A moment bootstrap for the Hubbard model on the diamond chain at n = 8/9

Spin-½ electrons move on an infinite one-dimensional lattice with sites A, B and C in each cell. Each cell's bonds, with the far end's cell offset in brackets, are A–B, A–C, B–A(1), C–A(1). Coordination numbers are 4 for A, and 2 for B and C.

  H = −Σ_bonds t T_ij + Σ_sites U d_i,

with T_ij = Σ_σ (c†_iσ c_jσ + h.c.), n_i = n_i↑ + n_i↓ and d_i = n_i↑ n_i↓. Here t = 1 and U = 2. There are n = 8/9 electrons per site, or 8/3 per cell, and e is the ground-state energy per site. Which families of operators raise the lower bound on e most?

Bounds on e are rounded outwards (lower ones down, upper ones up). Gaps and percentages come from the rounded bounds.

For any operators O_a, the matrix ⟨O_a† O_b⟩ is positive semidefinite. The expectation values (moments) of a ground state averaged over the symmetries of H obey this. So the least energy of all symmetric moments that do, and that have the given density, is a lower bound, which a sum of squares certifies. Sites are named by position, so B1 is site B of cell 1. The equations of motion
  [c↑(A1), H] = −[c↑(B0) + c↑(C0) + c↑(B1) + c↑(C1)] + 2 n↓(A1) c↑(A1),
  [c↑(B0), H] = −[c↑(A0) + c↑(A1)] + 2 n↓(B0) c↑(B0)
suggest which O to try.

Positive density matrices on single bonds, kept throughout, give e ≥ −2.1193. At that optimum the amplitudes g = ⟨c†_i↑ c_j↑⟩ around site A have Σg² = 4 × 0.4627² ≈ 0.856, above Pauli's limit ⟨n↑⟩(1 − ⟨n↑⟩) = 0.602 × 0.398 ≈ 0.240. Operators are taken from windows: those of radius 0 to 3, counted in bonds, around the site B0 hold 1, 3, 8 and 10 sites. Taking as O every c_i and c†_i in the largest window gives −1.1916. That optimum has Σg² = 4 × 0.231² ≈ 0.213. The site is empty, spin up, spin down or doubly occupied with probabilities 0.100, 0.4305, 0.4305 and 0.039, for which Cauchy–Schwarz allows 0.4305(√0.100 + √0.039)² ≈ 0.114, so no state has these moments. Adding b_iσ = (2n_i,−σ − 1)c_iσ gives −1.0368. With windows of radius 0, 1, 2 and 3 this bound is −2.1193, −1.5872, −1.0579 and −1.0368.

Upper bounds come from trial states. Uncorrelated sites, filled at random so as to minimize just the on-site terms, have energy 0. A Hartree–Fock state in a quadrupled cell (local spins up to 0.33, a net spin of 0.15 per site, densities that differ by up to 0.41 on equivalent sites) gives e ≤ −0.8742. Matrix-product states of bond dimension 16, 40 and 100 give e ≤ −0.8990, −0.9062 and −0.9071, the last with Sᶻ = 1/2 per cell. A gap is the distance from a lower bound to −0.9071, relative to the energy 0.9071 gained over the uncorrelated sites.

Each round now tries every remaining family and keeps the best. One-site operators fill the window of radius 3, and the others that of radius 2, which has 8 bonds. Here a pair i, j is a bond; a triple i, j, k is any three connected sites; l is two bonds from i; ñ_i = n_i − 1; S is the spin. Adjoints and all spin components are included. The 4-site ρ is the density matrix of the sites A0 B0 C0 A1. A ground state also has ⟨[H, O]⟩ = 0, which is tried for number-conserving O of low degree whose equation needs no new moments. Trials above a size limit were skipped. Each entry is the rise of the rounded lower bound, in percent of the distance 0.1297 from −1.0368 to the upper bound, and 0 stands for anything under 0.05.
family | new moments at first | round 1 | round 2 | round 3 | round 4 | round 5 | round 6
{n_i, n_i², S_i, c†_i c_j} | 106 | 0 | 0.2 | 0.7 | 0.2 | 0 | not tried
{c_i c_i, c_i c_j} | 39 | 0 | 0 | 0.6 | 0.2 | 0 | 0
ñ_i c_j | 77 | 1.5 | 3.8 | 3.1 | 1.8 | kept | kept
S_i c_j | 92 | 36.6 | 9.7 | 6.7 | kept | kept | kept
c†_i c_j c_j | 77 | 2.1 | 3.5 | 2.2 | 1.0 | 0.9 | kept
S_i S_j | 22 | 0 | 0 | 0 | 0 | 0 | 0
ñ_i ñ_j | 13 | 0 | 0 | 0 | 0 | 0 | 0
S_i b_j | 92 | 1.3 | 3.6 | 0.8 | 0.9 | not tried | not tried
c†_i c_j c_k | 719 | 10.3 | 10.9 | kept | kept | kept | kept
S_i c_l | 152 | 41.9 | 6.6 | 4.9 | not tried | not tried | not tried
4-site ρ | 288 | 43.2 | kept | kept | kept | kept | kept
⟨[H, O]⟩ = 0 | 0 | 0.6 | 1.2 | 1.1 | 0.8 | 0.7 | 1.1
Once 4-site ρ is in, the gain from ñ_i c_j grows from 1.5% to 3.8%. Once 4-site ρ is in, the gain from S_i b_j grows from 1.3% to 3.6%. Most of what S_i c_l offered in round 1 is also supplied by 4-site ρ. Most of what S_i c_j offered in round 1 is also supplied by 4-site ρ.

In the ladder each row adds to those above it. The last columns are some uncertified means at one optimum. Sums and limits use their unrounded values.
added | moments | largest matrix | seconds for this solve alone | lower bound | gap | d_i on A | d_i on B and C | T_ij | S_i·S_j | Σg² | its Cauchy–Schwarz limit
bonds only | 14 | 4 | <0.1 | −2.1193 | 134% | 0.327 | 0.098 | 1.851 | −0.383 | 0.856 | 0.234
c_i | 24 | 10 | <0.1 | −1.1916 | 31% | 0.039 | 0.010 | 0.923 | −0.566 | 0.213 | 0.114
b_i | 46 | 20 | <0.1 | −1.0368 | 14% | 0.141 | 0.044 | 0.892 | −0.331 | 0.199 | 0.233
4-site ρ | 334 | 36 | 0.4 | −0.9808 | 8.1% | 0.127 | 0.076 | 0.876 | −0.205 | 0.192 | 0.227
c†_i c_j c_k | 991 | 104 | 4 | −0.9667 | 6.6% | 0.131 | 0.083 | 0.873 | −0.116 | 0.191 | 0.229
S_i c_j | 1229 | 120 | 7 | −0.9580 | 5.6% | 0.134 | 0.090 | 0.876 | −0.119 | 0.192 | 0.233
ñ_i c_j | 1387 | 136 | 7 | −0.9557 | 5.4% | 0.136 | 0.091 | 0.876 | −0.116 | 0.192 | 0.235
c†_i c_j c_j | 1571 | 152 | 7 | −0.9545 | 5.2% | 0.136 | 0.092 | 0.876 | −0.117 | 0.192 | 0.235
⟨[H, O]⟩ = 0 | 1571 | 152 | 7 | −0.9531 | 5.1% | 0.142 | 0.091 | 0.877 | −0.118 | 0.192 | 0.237
A spin with four neighbours has Σ_j S_i·S_j ≥ −1.5. In the row 'b_i', site A holds a spin with probability 0.614, which allows −0.921, yet the sum is −1.325. The later rows respect this to 0.01 at that site.

From the bound −0.9531 after round 6, leaving out c_i costs 0.0455; b_i costs 0.0189; c†_i c_j c_k costs 0.0065; S_i c_j costs 0.0060; 4-site ρ costs 0.0033; ñ_i c_j costs 0.0026; c†_i c_j c_j costs 0.0017; ⟨[H, O]⟩ = 0 costs 0.0014.

The gap 0.0460 of the best bound splits among the terms of H by the difference of their uncertified means:
term | coefficient per site | mean in the bound | in the best trial state | part of the gap
d_i on A | 2/3 | 0.142 | 0.145 | 0.002
d_i on B and C | 4/3 | 0.091 | 0.096 | 0.007
T_ij | −4/3 | 0.877 | 0.849 | 0.037

Result: −0.9531 ≤ e ≤ −0.9071, a gap of 5.1%. The best mean-field energy found, −0.8742, is too high by 0.0329 to 0.0789.